Three lower bounds compared for a sextic potential in two dimensions

(a) A particle in two dimensions has H = −∇² + V with V = r⁶/20 + 4r⁴ + r²/4 (ħ²/2m = 1). E₀ is its lowest energy. Bound E₀ by a solvable potential, by a factorization and by Temple's inequality.
(b) As in (a), with V = r⁶/5 + 4r⁴ + r²/4.

Bounds are rounded outwards (lower ones down, upper ones up), and energy variances are rounded up. Gaps, percentages and ratios of misses come from the rounded numbers as printed.

(a) The ground state has no node, so work among radial states. Here ∇²ψ = ψ″ + ψ′/r, with weight r.

The harmonic potential V₀ = 4r² has levels eₙ = 2(4n + 2). Since
  V − V₀ + 7/8 = r⁶/20 + 4r⁴ − 15r²/4 + 7/8 = (r² − 1/2)²(r²/20 + 119/160) + (529/160)(r² − 21/46)² ≥ 0
min–max gives E₀ ≥ 4 − 7/8 = 25/8.

For real W(r), integrating ‖ψ′ + Wψ‖² by parts gives H = A†A + U, with A = d/dr + W and U = V + div W − W², where div W = W′ + W/r (it is enough to treat ψ that vanish near r = 0). As A†A ≥ 0, E₀ ≥ inf U, and a number lies under U if the difference can be written with no negative term. With W = br² + ar, U = r⁶/20 + (4 − b²)r⁴ − 2abr³ + (1/4 − a²)r² + 3br + 2a, and inf U is largest near a = 1.78 and b = 0.698. For W = 3r²/4 + 7r/4,
  div W = 9r/4 + 7/2 and W² = 9r⁴/16 + 21r³/8 + 49r²/16
  U = r⁶/20 + 55r⁴/16 − 21r³/8 − 45r²/16 + 9r/4 + 7/2
  U − 87/25 = r(r − 5/6)²(r³/20 + r²/12 + 85r/24 + 1391/432) + 245r²/2592 + 217r/15552 + 1/50 ≥ 0
so E₀ ≥ 87/25 = 3.48.

Let E₁ be the next level in this sector. The harmonic potential V₀ = 9r² has levels eₙ = 3(4n + 2). Since
  V − V₀ + 19/4 = r⁶/20 + 4r⁴ − 35r²/4 + 19/4 = (r² − 1)²(r²/20 + 23/10) + (9/5)(r² − 7/6)² ≥ 0
min–max gives E₁ ≥ 18 − 19/4 = 53/4. If E₁ ≥ ρ, then (H − E₀)(H − ρ) ≥ 0, so a state of mean energy η < ρ and variance σ² gives Temple's bounds η − σ²/(ρ − η) ≤ E₀ ≤ η.

For ψ = φ = e^(−5r²/4), (H − 5)ψ = (r⁶/20 + 4r⁴ − 6r²)φ. Averaging over the normalized φ², ⟨rⁿ⁺²⟩/⟨rⁿ⟩ = (n + 2)/5, so ⟨r²⟩ = 2/5, ⟨r⁴⟩ = 8/25, ⟨r⁶⟩ = 48/125, ⟨r⁸⟩ = 384/625, ⟨r¹⁰⟩ = 768/625 and ⟨r¹²⟩ = 9216/3125. Then
  (ψ, (H − 5)ψ) = ⟨r⁶/20 + 4r⁴ − 6r²⟩ = 12/625 + 32/25 − 12/5 = −688/625
  ‖(H − 5)ψ‖² = ⟨r¹²/400 + 2r¹⁰/5 + 77r⁸/5 − 48r⁶ + 36r⁴⟩ = 576/78125 + 1536/3125 + 29568/3125 − 2304/125 + 288/25 = 238176/78125
so η = 5 − 688/625 = 2437/625 and σ² = 238176/78125 − (688/625)² < 1.84. Thus E₀ ≥ 2437/625 − 1.84/(53/4 − 2437/625) > 3.702.

So 3.702 ≤ E₀ ≤ 3.900, a gap of 5.2% of the zero-point energy. Numerically (uncertified) E₀ ≈ 3.8397. On the same scale the lower bounds 3.125, 3.480 and 3.702 miss it by 19%, 9.4% and 3.6%, and the upper by 1.6%. Here Temple's inequality comes 0.3597/0.1377 ≈ 2.6 times closer than the factorization.

(b) The harmonic potential V₀ = 4r² has levels eₙ = 2(4n + 2). Since
  V − V₀ + 7/8 = r⁶/5 + 4r⁴ − 15r²/4 + 7/8 = (r² − 1/2)²(r²/5 + 13/5) + (8/5)(r² − 3/8)² ≥ 0
min–max gives E₀ ≥ 4 − 7/8 = 25/8.

With W = kr³ + br² + ar, U = (1/5 − k²)r⁶ − 2bkr⁵ + (−2ak − b² + 4)r⁴ − 2abr³ + (−a² + 4k + 1/4)r² + 3br + 2a, and inf U is largest near a = 1.88, b = 0.343 and k = 0.435. For W = 13r³/30 + r²/3 + 19r/10,
  div W = 26r²/15 + r + 19/5 and W² = 169r⁶/900 + 13r⁵/45 + 791r⁴/450 + 19r³/15 + 361r²/100
  U = 11r⁶/900 − 13r⁵/45 + 1009r⁴/450 − 19r³/15 − 122r²/75 + r + 19/5
  U − 56/15 = r(r − 4/5)²[(11/900)r(r − 606/55)² + 13187r/41250 + 16793/9375] + (266/3125)(r − 7/8)² + 1199r/468750 + 449/300000 ≥ 0
so E₀ ≥ 56/15 > 3.7333.

The harmonic potential V₀ = 9r² has levels eₙ = 3(4n + 2). Since
  V − V₀ + 37/8 = r⁶/5 + 4r⁴ − 35r²/4 + 37/8 = (r² − 1)²(r²/5 + 173/40) + (3/40)(r² − 2)² ≥ 0
min–max gives E₁ ≥ 18 − 37/8 = 107/8.

For ψ = (1 + 4r²/3)φ with φ = e^(−2r²), (H − 4)ψ = (4r⁸/15 + 83r⁶/15 − 17r⁴ + 131r²/12 − 4/3)φ. Averaging over the normalized φ², ⟨rⁿ⁺²⟩/⟨rⁿ⟩ = (n + 2)/8, so ⟨r²⟩ = 1/4, ⟨r⁴⟩ = 1/8, ⟨r⁶⟩ = 3/32, ⟨r⁸⟩ = 3/32, ⟨r¹⁰⟩ = 15/128, ⟨r¹²⟩ = 45/256, ⟨r¹⁴⟩ = 315/1024 and ⟨r¹⁶⟩ = 315/512. Then
  ‖ψ‖² = ⟨16r⁴/9 + 8r²/3 + 1⟩ = 2/9 + 2/3 + 1 = 17/9
  (ψ, (H − 4)ψ) = ⟨16r¹⁰/45 + 344r⁸/45 − 257r⁶/15 − 22r⁴/9 + 329r²/36 − 4/3⟩ = 1/24 + 43/60 − 257/160 − 11/36 + 329/144 − 4/3 = −97/480
  ‖(H − 4)ψ‖² = ⟨16r¹⁶/225 + 664r¹⁴/225 + 4849r¹²/225 − 8204r¹⁰/45 + 4091r⁸/10 − 34733r⁶/90 + 23689r⁴/144 − 262r²/9 + 16/9⟩ = 7/160 + 581/640 + 4849/1280 − 2051/96 + 12273/320 − 34733/960 + 23689/1152 − 131/18 + 16/9 = 1409/2304
so η = 4 + (−97/480)/(17/9) = 10589/2720 and σ² = (1409/2304)/(17/9) − (291/2720)² < 0.313. Thus E₀ ≥ 10589/2720 − 0.313/(107/8 − 10589/2720) > 3.8600.

So 3.8600 ≤ E₀ ≤ 3.8931, a gap of 0.85% of the zero-point energy. Numerically (uncertified) E₀ ≈ 3.88497. On the same scale the lower bounds 3.1250, 3.7333 and 3.8600 miss it by 20%, 3.9% and 0.64%, and the upper by 0.21%. Here Temple's inequality comes 0.15167/0.02497 ≈ 6.1 times closer than the factorization.